The best shape of cluster for the infinite-U Hubbard model on the anisotropic triangular lattice at n = 1/2

Spin-½ electrons move on an infinite two-dimensional lattice, and the operators c are projected so that no site is doubly occupied. The bond vectors, in the lattice basis, are of two types:
  α (sides): (1,0), (0,1), with t = 1
  β (one diagonal): (1,1), with t = 0.3
Each site has six bonds.

  H = −Σ_bonds t T_ij,

with T_ij = Σ_σ (c†_iσ c_jσ + h.c.) and n_i = n_i↑ + n_i↓. There are n = 1/2 electrons per site, and e is the ground-state energy per site.

Which of these clusters of five sites gives the highest lower bound on e? Sites are named by position, so 10 is the site at (1,0).
  (a) 00 01 12 23 34
  (b) 00 01 12 23 33
  (c) 00 02 11 12 23
  (d) 00 01 02 11 22
  (e) 00 01 10 11 22
  (f) 01 10 11 12 21
  (g) 00 01 02 10 11
  (h) 00 01 11 12 22
  (i) 00 01 02 11 12

Bounds are rounded outwards (lower ones down, upper ones up). Gaps come from the printed numbers.

Averaging a ground state over the lattice's symmetries keeps its energy and gives equivalent terms equal means. So if a cluster operator h has the same total coefficient, for each type of term, as one cell of H − μ Σ n_i, then e − 0.5μ = ⟨h⟩, which is at least the lowest level λ of h over all sectors of particle number and Sᶻ. Each bound has its own best μ, and a cluster's means refer to a mixture of the lowest states of h with the right density. A cell has two α bonds and one β bond, so with the sites numbered as listed, equal weights are:
cluster | bonds | shape | weight of a bond (α, β) | of a site
(a) | α 12, β 23 34 45 | path | 2, 1/3 | 1/5
(b) | α 12 45, β 23 34 | path | 1, 1/2 | 1/5
(c) | α 24 34, β 13 45 | tree | 1, 1/2 | 1/5
(d) | α 12 23 24, β 14 45 | triangle, two dangling sites | 2/3, 1/2 | 1/5
(e) | α 12 13 24 34, β 14 45 | two triangles, one dangling site | 1/2, 1/2 | 1/5
(f) | α 13 23 34 35, β 14 25 | two triangles | 1/2, 1/2 | 1/5
(g) | α 12 14 23 25 45, β 15 | two triangles, one dangling site | 2/5, 1 | 1/5
(h) | α 12 23 34 45, β 13 24 35 | three triangles | 1/2, 1/3 | 1/5
(i) | α 12 23 24 35 45, β 14 25 | three triangles | 2/5, 1/2 | 1/5

Upper bounds come from trial states. Uncorrelated sites, filled at random, have energy 0. A Fermi sea with one fixed spin direction on each site (a net spin of 0.25 per site) gives e ≤ −0.8285. Separate strips holding 5/6 of the bonds, in matrix-product states of bond dimension 120, give e ≤ −0.9014. A gap is the distance from a lower bound to −0.9014, relative to the energy 0.9014 gained over the uncorrelated sites.

Each bound is at its best μ. N lists the particle numbers in one optimal mixture, with uncertified probabilities.
cluster | equal weights | optimized weights | gap | N | seconds
(a) | −2.1439 | −2.0224 | 124% | 1 (0.19), 2 (0.32), 3 (0.29), 4 (0.20) | 0.1
(b) | −2.0223 | −2.0223 | 124% | 2 (0.50), 3 (0.50) | <0.1
(c) | −1.5542 | −1.5454 | 71% | 2 (0.50), 3 (0.50) | <0.1
(d) | −1.4686 | −1.4572 | 62% | 2 (0.50), 3 (0.50) | <0.1
(e) | −1.5089 | −1.4714 | 63% | 2 (0.50), 3 (0.50) | <0.1
(f) | −1.3502 | −1.3502 | 50% | 2 (0.50), 3 (0.50) | <0.1
(g) | −1.4382 | −1.4154 | 57% | 2 (0.50), 3 (0.50) | <0.1
(h) | −1.4760 | −1.4505 | 61% | 2 (0.50), 3 (0.50) | <0.1
(i) | −1.3826 | −1.3555 | 50% | 2 (0.50), 3 (0.50) | <0.1

Cluster (f) is best either way. More bonds do not settle it: (h) has 7, against 6 in (f). Reweighting helps (a) most, by 0.1215.

The weights of (a), at μ = 0, round to
  h = −2 T_12 − 0.3 T_23.
With 0, 1, 2, … electrons the lowest levels are about 0.00, −2.022, −2.022, −2.022, −2.022, 0.00. The proved minimum gives e ≥ −2.0224.

The weights of (i), at μ = 0.72, round to
  h = −0.61 T_12 − 0.57 T_23 − 0.55 T_24 − 0.13 T_35 − 0.14 T_45 − 0.05 T_14 − 0.25 T_25 − 0.04 n_1 − 0.15 n_2 − 0.16 n_3 − 0.2 n_4 − 0.17 n_5.
The levels are about 0.00, −1.24, −1.715, −1.716, −1.64, −0.72. The proved minimum gives e ≥ −1.7162 + 0.72 × 0.5 = −1.3562. A separate certificate, not shown, has less rounded coefficients, and its own minimum over all particle numbers gives −1.3555.

For (f), at μ = 0.58, h is the sum over rows of the coefficient times the average of the operators.
operators | equal share | mean at equal shares (uncertified) | optimized coefficient, rounded
n_i, total −0.58:
  n_1, n_2, n_4, n_5 | 4/5 | 0.50 | −0.46
  n_3 | 1/5 | 0.50 | −0.12
The terms that leave no choice add −2(T_13 + T_23 + T_34 + T_35)/4 − 0.3(T_14 + T_25)/2.
The levels are about 0.00, −1.20, −1.640, −1.640, −1.54, −0.58. The proved minimum gives e ≥ −1.6403 + 0.58 × 0.5 = −1.3503. A separate certificate with less rounded coefficients gives −1.3502.

The gap 0.4488 of (f) splits among the terms of H by the difference of their uncertified means:
term | coefficient per site | mean in the bound | in the best trial state | part of the gap
T_ij on α bonds | −2 | 0.5815 | 0.4131 | 0.337
T_ij on β bonds | −0.3 | 0.6241 | 0.2511 | 0.112

Two shapes can share H, each adding its own λ. Pairing (f) with (i) gives −1.3398, with (h) −1.3435 and with (e) −1.3452, and pairing it with (a), (b), (c), (d) or (g) gains nothing at this precision.

Result: −1.3398 ≤ e ≤ −0.9014, a gap of 49%. The lower bound comes from pairing (f) with (i), by a separate certificate that is not shown. The best mean-field energy found, −0.8285, is too high by 0.0729 to 0.5113.